Density-matrix bounds for H₃GeSiH₃ as its Si–H bonds stretch, (6e, 6o)

The model geometry is C3v, with these bond lengths in Å: Ge–Si 2.38; Si–H1, Si–H2, Si–H3 1.49; Ge–H4, Ge–H5, Ge–H6 1.54. Angles: H1–Si–Ge 110°, H4–Ge–Si 111°. Dihedrals: H1–Si–Ge–H4 −60°, H2–Si–Ge–H4 180°. From there Si–H1, Si–H2 and Si–H3 are set to r = 1.3, 1.49, 1.8, 2.2, 2.5, 3 and 3.7 Å, the pieces moving rigidly. At each point H is the Coulomb Hamiltonian of 6 electrons in the 6 natural orbitals of a ¹A′ CASSCF/def2-SVP solution, with 23 inner orbitals (17 a′, 6 a″) kept full. This finite model is defined by its integrals in double precision, and its lower bounds say nothing about the continuum.

Orbitals at 1.49 Å (Cs labels; main atomic weights):
1 (a′): σ(Si–H); H1/H2/H3 1s 50%, Si 3s 32%
2 (a′): σ(Si–H1); Si 3p 41%, H1 1s 39%
3 (a″): σ(Si–H2, Si–H3); H2/H3 1s 58%, Si 3p 41%
4 (a′): σ*(Si–H); H1/H2/H3 1s 47%, Si 3s 39%
5 (a′): σ*(Si–H1); Si 3p 52%, H1 1s 27%
6 (a″): σ*(Si–H2, Si–H3); Si 3p 52%, H2/H3 1s 41%

E(r) is H's lowest singlet eigenvalue, in millihartree (mEh) from −2367.423 hartree. The correlation energy will mean its depth below the restricted Hartree–Fock solution of H that is reached from Φ, the closed-shell determinant of these orbitals with most weight in that state. How do the lower bounds hold up along this path, and do MP2 or coupled cluster fall below them?

Energy bounds are rounded outwards (lower ones down, upper ones up), and MP2, CCSD and CCSD(T) energies towards E. The bounds' gaps, and the percentages that follow, come from the printed numbers.

⟨H⟩ is linear in the one- and two-electron density matrices (the moments), so its minimum under conditions that every state obeys is a lower bound, here certified in interval arithmetic. The minimizing moments are called the optimum. With annihilators a, occupations n = a†a and their total N, ⟨B†B⟩ ≥ 0 for any linear combination B of monomials aa (D), a†a† (Q) or a†a (G). For aaa (T1) or a†aa (T2), the three-electron terms cancel in ⟨B†B + BB†⟩ ≥ 0. The moments are spin-invariant, and obey the sum rules ⟨X(N − 6)⟩ = ⟨XS_z⟩ = 0 for X = 1 or a†a.

Full CI gives the trial state Ψ (¹A′), which is numerically exact, so the gaps below are the lower bounds' own slack.
r | natural occupations | weight of Φ | correlation energy | E ≤
1.3 Å | 1.99 1.98 1.98 0.01 0.01 0.01 | 0.98 | 33.7 | 13.844
1.49 Å | 1.98 1.98 1.98 0.02 0.02 0.02 | 0.97 | 41.6 | −41.999
1.8 Å | 1.97 1.95 1.95 0.06 0.04 0.04 | 0.94 | 62.5 | 10.347
2.2 Å | 1.92 1.87 1.87 0.16 0.09 0.09 | 0.84 | 104 | 136.055
2.5 Å | 1.86 1.75 1.75 0.31 0.16 0.16 | 0.71 | 147 | 213.897
3 Å | 1.81 1.44 1.44 0.69 0.31 0.31 | 0.45 | 239 | 287.143
3.7 Å | 1.94 1.23 1.01 0.99 0.77 0.06 | 0.24 | 388 | 303.632

Lower bounds, with each gap as a share of the correlation energy:
r | DQ | DQG | DQG+T1 | DQG+T1+T2
1.3 Å | −16.3 (89%) | 10.70 (9.3%) | 13.642 (0.60%) | 13.835 (0.027%)
1.49 Å | −68.6 (64%) | −44.32 (5.6%) | −42.179 (0.43%) | −42.006 (0.017%)
1.8 Å | −37.8 (77%) | 7.52 (4.5%) | 10.015 (0.53%) | 10.327 (0.032%)
2.2 Å | 45.8 (87%) | 131.46 (4.4%) | 135.224 (0.80%) | 135.955 (0.096%)
2.5 Å | 15.2 (135%) | 207.10 (4.6%) | 212.506 (0.95%) | 213.583 (0.21%)
3 Å | −70 (149%) | 277.17 (4.2%) | 285.324 (0.76%) | 286.474 (0.28%)
3.7 Å | −163 (120%) | 299.53 (1.1%) | 303.448 (0.047%) | 303.572 (0.015%)
mean seconds | 0.06 | 0.1 | 0.2 | 0.8

Next is the DQG optimum, uncertified. An eigenvalue is the least value of a condition's mean square over B with coefficients of norm 1 (– if above −10⁻⁵). At 3.7 Å another singlet is so close that the optimum may resemble a mixture of states.
r | DQG gap | largest difference from Ψ's occupations | T1 eigenvalue | T2 eigenvalue | gap closed by T1
1.3 Å | 3.144 | 0.0033 | −0.0025 | −0.0036 | 94%
1.49 Å | 2.321 | 0.0024 | −0.0030 | −0.0051 | 92%
1.8 Å | 2.827 | 0.0032 | −0.0055 | −0.0092 | 88%
2.2 Å | 4.595 | 0.0076 | −0.014 | −0.026 | 82%
2.5 Å | 6.797 | 0.015 | −0.028 | −0.053 | 80%
3 Å | 9.973 | 0.021 | −0.060 | −0.081 | 82%
3.7 Å | 4.102 | 0.027 | −0.038 | −0.064 | 96%

At 1.49 Å, Ψ has the leading weights |222000⟩ 0.971, |112110⟩ 0.0043, |121101⟩ 0.0043 (digits are occupations of that point's natural orbitals, in order). The DQG optimum violates T1, for example on orbitals 1 [σ(Si–H)], 2 [σ(Si–H1)], 4 [σ*(Si–H)] and 5 [σ*(Si–H1)]. Take B₁ = a₄↓a₂↑a₁↑ and B₂ = a₅↓a₂↑a₁↑ (braces are anticommutators).
rounded mean of | Ψ | DQG
{B₁†, B₁} = n₁↑n₂↑n₄↓ + (1−n₁↑)(1−n₂↑)(1−n₄↓) = 1 − n₁↑ − n₂↑ − n₄↓ + n₁↑n₂↑ + n₁↑n₄↓ + n₂↑n₄↓ | 0.0044 | 0.0040
{B₂†, B₂} = n₁↑n₂↑n₅↓ + (1−n₁↑)(1−n₂↑)(1−n₅↓) | 0.0014 | 0.0000
{B₁†, B₂} = [n₁↑n₂↑ − (1−n₁↑)(1−n₂↑)]a†₄↓a₅↓ = −(1 − n₁↑ − n₂↑)a†₄↓a₅↓ | 0.0024 | 0.0016
In the last column B₂ has a mean square of about zero, which by Cauchy–Schwarz leaves no room for such a cross term. For B = B₁ − 2B₂, ⟨B†B + BB†⟩ = 0.0040 + 4×0.0000 − 4×0.0016 = −0.0024, against 0.0004 in Ψ. Alone, this 2×2 block gives E ≥ −44.30, closing 0.9% of the gap.

That optimum also violates T2, for example on orbitals 4 [σ*(Si–H)], 5 [σ*(Si–H1)] and 6 [σ*(Si–H2, Si–H3)]. Take B₁ = a†₄↓a₆↑a₅↑ and B₂ = a†₅↓a₆↑a₄↑.
rounded mean of | Ψ | DQG
{B₁†, B₁} = (1−n₄↓)n₅↑n₆↑ + n₄↓(1−n₅↑)(1−n₆↑) = n₄↓ − n₄↓n₅↑ − n₄↓n₆↑ + n₅↑n₆↑ | 0.0056 | 0.0049
{B₂†, B₂} = n₄↑(1−n₅↓)n₆↑ + (1−n₄↑)n₅↓(1−n₆↑) | 0.0041 | 0.0036
{B₁†, B₂} = −[n₆↑ + (1−n₆↑)]a†₅↑a†₅↓a₄↓a₄↑ = −a†₅↑a†₅↓a₄↓a₄↑ | −0.0040 | −0.0047
In the last column the cross term's size exceeds the Cauchy–Schwarz limit √(0.0049×0.0036) = 0.0042. For B = B₁ + B₂, ⟨B†B + BB†⟩ = 0.0049 + 0.0036 − 2×0.0047 = −0.0009, against 0.0017 in Ψ. Alone, this 2×2 block gives E ≥ −44.30, closing 0.9% of the gap.

At 3 Å, where the DQG gap is largest in mEh, Ψ has the leading weights |222000⟩ 0.449, |202200⟩ 0.069, |220200⟩ 0.069. The DQG optimum violates T2, for example on orbitals 1 [σ(Si–H)], 4 [σ*(Si–H)] and 5 [σ*(Si–H1)]. Take B₁ = a†₅↓a₅↑a₄↑ and B₂ = a†₁↓a₄↑a₁↑.
rounded mean of | Ψ | DQG
{B₁†, B₁} = n₄↑n₅↑(1−n₅↓) + (1−n₄↑)(1−n₅↑)n₅↓ = n₅↓ + n₄↑n₅↑ − n₄↑n₅↓ − n₅↑n₅↓ | 0.027 | 0.008
{B₂†, B₂} = n₁↑(1−n₁↓)n₄↑ + (1−n₁↑)n₁↓(1−n₄↑) | 0.046 | −0.002
{B₁†, B₂} = −[n₄↑ + (1−n₄↑)]a†₁↓a†₅↑a₅↓a₁↑ = −a†₁↓a†₅↑a₅↓a₁↑ | −0.007 | −0.015
The last column's −0.002 for B₂ is already impossible, and the cross term makes it worse. For B = B₁ + B₂, ⟨B†B + BB†⟩ = 0.008 − 0.002 − 2×0.015 = −0.024, against 0.059 in Ψ. Alone, this 2×2 block gives E ≥ 277.22, closing 0.5% of the gap.

That optimum also violates T1, for example on orbitals 1 [σ(Si–H)], 5 [σ*(Si–H1)] and 6 [σ*(Si–H2, Si–H3)]. Take B₁ = a₆↓a₅↑a₁↑ and B₂ = a₆↑a₅↑a₁↓.
rounded mean of | Ψ | DQG
{B₁†, B₁} = n₁↑n₅↑n₆↓ + (1−n₁↑)(1−n₅↑)(1−n₆↓) = 1 − n₁↑ − n₅↑ − n₆↓ + n₁↑n₅↑ + n₁↑n₆↓ + n₅↑n₆↓ | 0.049 | 0.025
{B₂†, B₂} = n₁↓n₅↑n₆↑ + (1−n₁↓)(1−n₅↑)(1−n₆↑) | 0.028 | −0.002
{B₁†, B₂} = [n₅↑ + (1−n₅↑)]a†₁↑a†₆↓a₆↑a₁↓ = a†₁↑a†₆↓a₆↑a₁↓ | 0.007 | 0.015
The last column's −0.002 for B₂ is already impossible, and the cross term makes it worse. For B = B₁ − 2B₂, ⟨B†B + BB†⟩ = 0.025 − 4×0.002 − 4×0.015 = −0.043, against 0.133 in Ψ. Alone, this 2×2 block gives E ≥ 277.19, closing 0.2% of the gap.

At 3.7 Å, Ψ has the leading weights |222000⟩ 0.243, |220200⟩ 0.235, |211110⟩ 0.232. The DQG optimum violates T1, for example on orbitals 1 [on Si], 2 [σ(Si–H2, Si–H3)], 5 [σ*(Si–H2, Si–H3)] and 6 [Si 3p]. Take B₁ = a₆↑a₂↓a₁↑ and B₂ = a₆↑a₅↑a₁↓.
rounded mean of | Ψ | DQG
{B₁†, B₁} = n₁↑n₂↓n₆↑ + (1−n₁↑)(1−n₂↓)(1−n₆↑) = 1 − n₁↑ − n₂↓ − n₆↑ + n₁↑n₂↓ + n₁↑n₆↑ + n₂↓n₆↑ | 0.001 | 0.000
{B₂†, B₂} = n₁↓n₅↑n₆↑ + (1−n₁↓)(1−n₅↑)(1−n₆↑) | 0.000 | −0.003
{B₁†, B₂} = [n₆↑ + (1−n₆↑)]a†₁↑a†₂↓a₅↑a₁↓ = a†₁↑a†₂↓a₅↑a₁↓ | 0.000 | −0.009
The last column's −0.003 for B₂ is already impossible, and the cross term makes it worse. For B = B₁ + B₂, ⟨B†B + BB†⟩ = 0.000 − 0.003 − 2×0.009 = −0.021, against 0.001 in Ψ. Alone, this 2×2 block, the better of two tried, gives E ≥ 300.14, closing 15% of the gap.

MP2, CCSD (iterated from the CISD amplitudes) and CCSD(T) are floating-point values for the same H, on the restricted Hartree–Fock solution that Φ relaxes to. A value below a lower bound is marked with the first rung that shows it. A – means that the method was not run, the reference being too poor, or did not converge. Unmarked values lie above E.
r | HOMO–LUMO gap (hartree) | MP2 | CCSD | CCSD(T)
1.3 Å | 1.17 | 24.3 | 13.904 | 13.862
1.49 Å | 0.99 | −27.5 | −41.928 | −41.974
1.8 Å | 0.69 | 35.4 | 10.59 | 10.444
2.2 Å | 0.45 | 183.5 | 137.45 | 136.63
2.5 Å | 0.34 | 285.7 | 218.4 | 215.70
3 Å | 0.22 | 406.2 | – | –
3.7 Å | 0.10 | 394.1 | 230.0 < DQG | 162.8 < DQG
CCSD is below this H's exact energy at 3.7 Å, by at least 303.572 − 230.0 = 73.572 mEh (19% of the correlation energy). CCSD(T) is below this H's exact energy at 3.7 Å, by at least 303.572 − 162.8 = 140.772 mEh (36% of the correlation energy).

One point's lower bound and another's upper bound enclose E(3.7 Å) − E(1.49 Å), which the trial energies put at 345.631.
conditions | at least | at most | width over that
DQG | 299.53 − (−41.999) = 341.529 | 303.632 − (−44.32) = 347.952 | 1.9%
DQG+T1 | 303.448 − (−41.999) = 345.447 | 303.632 − (−42.179) = 345.811 | 0.11%
DQG+T1+T2 | 303.572 − (−41.999) = 345.571 | 303.632 − (−42.006) = 345.638 | 0.019%
DQG proves that 1.49 Å is the lowest of these points in this orbital space, whereas DQ cannot rule out 3 Å or 3.7 Å.